Making a bootstrap see the offset charge of a loop of three Josephson junctions

Superconducting islands 1 and 2 and the ground, 0, are joined by the junctions 1–0, 1–2 (flux phase π) and 2–0 (area 0.5). A junction of the default area, 1, has capacitance C and Josephson energy 3, in units of e²/2C. A further capacitance 0.5C joins each of 1–0 and 2–0. H = 4(n − g)ᵀc⁻¹(n − g) + V, where c is the capacitance matrix in units of C, nⱼ = −i ∂/∂φⱼ counts Cooper pairs, with no cut-off, the offset charges are g = (0.3, 0.5), and
  V = −3 cos φ₁ − 1.5 cos φ₂ + 3 cos(φ₁ − φ₂).
Bound the ground energy E₀.

Bounds, including those on the charging energy, ε and the shift, are rounded outwards (lower ones down, upper ones up). Gaps and percentages come from the printed numbers.

Here c = [2.5, −1; −1, 2], so the charging energy at g = 0 is 2n₁² + 2n₁n₂ + 2.5n₂². With the offsets it is 2n₁² + 2n₁n₂ + 2.5n₂² − 2.2n₁ − 3.1n₂ + 1.105. With uⱼ = exp(iφⱼ), n − g has the same commutators as n, so squares alone can't prove more than the ground energy at g = 0. But charges are integers, which makes each of these products P nonnegative:
  n₁(n₁ − 1), n₂(n₂ − 1), (n₁ + n₂)(n₁ + n₂ − 1), (n₁ − n₂)(n₁ − n₂ + 1)

Subtracting
  1.2n₂(n₂ − 1)
leaves the charging energy 2n₁² + 2n₁n₂ + 1.3n₂² − 2.2n₁ − 1.9n₂ + 1.105, which is at least 0.3 for all real n. Its offset can only raise the energy, so E₀ ≥ 0.3 + min ε, where ε is the local energy of any exp F under 2n₁² + 2n₁n₂ + 1.3n₂² + V. Take
  F = 0.6 cos φ₁ + 0.2 cos φ₂ − 0.8 cos(φ₁ − φ₂)
  ∂₁F = −0.6 sin φ₁ + 0.8 sin(φ₁ − φ₂)
  ∂₂F = −0.2 sin φ₂ − 0.8 sin(φ₁ − φ₂)
  ε = −0.802 − 1.752 cos φ₁ − 0.76 cos φ₂ + 0.36 cos 2φ₁ + 0.12 cos(φ₁ + φ₂) + 1.84 cos(φ₁ − φ₂) + 0.026 cos 2φ₂ − 0.48 cos(2φ₁ − φ₂) − 0.048 cos(φ₁ − 2φ₂) + 0.416 cos(2φ₁ − 2φ₂)
A sum of squares proves ε ≥ −2.79, so E₀ ≥ −2.49. With more harmonics,
  F = 0.83 cos φ₁ + 0.21 cos φ₂ − 0.04 cos 2φ₁ − 1.02 cos(φ₁ − φ₂) + 0.04 cos(2φ₁ − φ₂) − 0.04 cos(2φ₁ − 2φ₂)
  ε = −1.408625 − 1.0491 cos φ₁ − 0.36344 cos φ₂ + 0.37478 cos 2φ₁ + 0.0927 cos(φ₁ + φ₂) + 1.29402 cos(φ₁ − φ₂) + 0.022265 cos 2φ₂ − 0.1328 cos 3φ₁ − 0.0168 cos(2φ₁ + φ₂) − 0.61276 cos(2φ₁ − φ₂) + 0.00214 cos(φ₁ − 2φ₂) + 0.0064 cos 4φ₁ + 0.1812 cos(3φ₁ − φ₂) + 0.46238 cos(2φ₁ − 2φ₂) − 0.0096 cos(4φ₁ − φ₂) − 0.16024 cos(3φ₁ − 2φ₂) − 0.00504 cos(2φ₁ − 3φ₂) + 0.01064 cos(4φ₁ − 2φ₂) + 0.10608 cos(3φ₁ − 3φ₂) − 0.00736 cos(4φ₁ − 3φ₂) + 0.00416 cos(4φ₁ − 4φ₂)
Now ε ≥ −2.59, so E₀ ≥ −2.29. On the charge states (−1, 1), (0, 0), (0, 1), (1, 0), (1, 1),
  H = [2.705, 1.5, −1.5, 0, 0; 1.5, 1.105, −0.75, −1.5, 0; −1.5, −0.75, 0.505, 1.5, −1.5; 0, −1.5, 1.5, 0.905, −0.75; 0, 0, −1.5, −0.75, 2.305],
and the vector (0.53, −0.51, 1, −0.86, 0.22) gives E₀ ≤ −1.53.

Level L imposes ⟨O†O⟩ ≥ 0 on products of up to L of V's exponentials, or up to L − 1 and one charge, and ⟨O†PO⟩ ≥ 0 on products of up to L − 1. The duals are checked exactly. The gap is the distance to the best upper bound, relative to the shift E₀(g) − E₀(0) ≈ 0.135.

L | free moments | lower bound without P | with P | gap | seconds
1 | 20 | −2.52 | −2.44 | 3.5 | 0.03
2 | 98 | −2.1364 | −2.0068 | 0.31 | 0.4
3 | 248 | −2.104 | −1.976 | 0.081 | 7

A trial state with all |nⱼ| ≤ 15 gives E₀ ≤ −1.965. At g = 0, the last bound without P and a similar trial state put E₀(0) in [−2.104, −2.099], so the shift lies in [0.123, 0.139]. At level 2 the heaviest term with P is about 1.0 O†PO, with P = n₂(n₂ − 1) and O ≈ 1 + 0.1u₁⁻¹ + 0.2u₁u₂⁻¹ + 0.2u₁⁻¹u₂, rounded to tenths and without any smaller terms.

kept at level 2 (selected cases) | lower bound | part of the full gain
no P | −2.1364 | 0%
only ⟨P⟩ ≥ 0 | −2.1096 | 20.7%
only single islands' P | −2.0195 | 90.2%
only P = n₁(n₁ − 1) | −2.1315 | 3.8%
only P = n₂(n₂ − 1) | −2.0195 | 90.2%
only P = (n₁ + n₂)(n₁ + n₂ − 1) | −2.1230 | 10.3%
everything | −2.0068 | 100%

The last optimum without P has ⟨n⟩ = g, and its least ⟨P⟩ is ⟨n₂(n₂ − 1)⟩ = −0.072, which no integer charge allows.

As the first offset varies:

g₁ | E₀, from level 2 and a trial state
0 | [−1.959, −1.927]
0.1 | [−1.966, −1.933]
0.2 | [−1.986, −1.948]
0.4 | [−2.019, −1.977]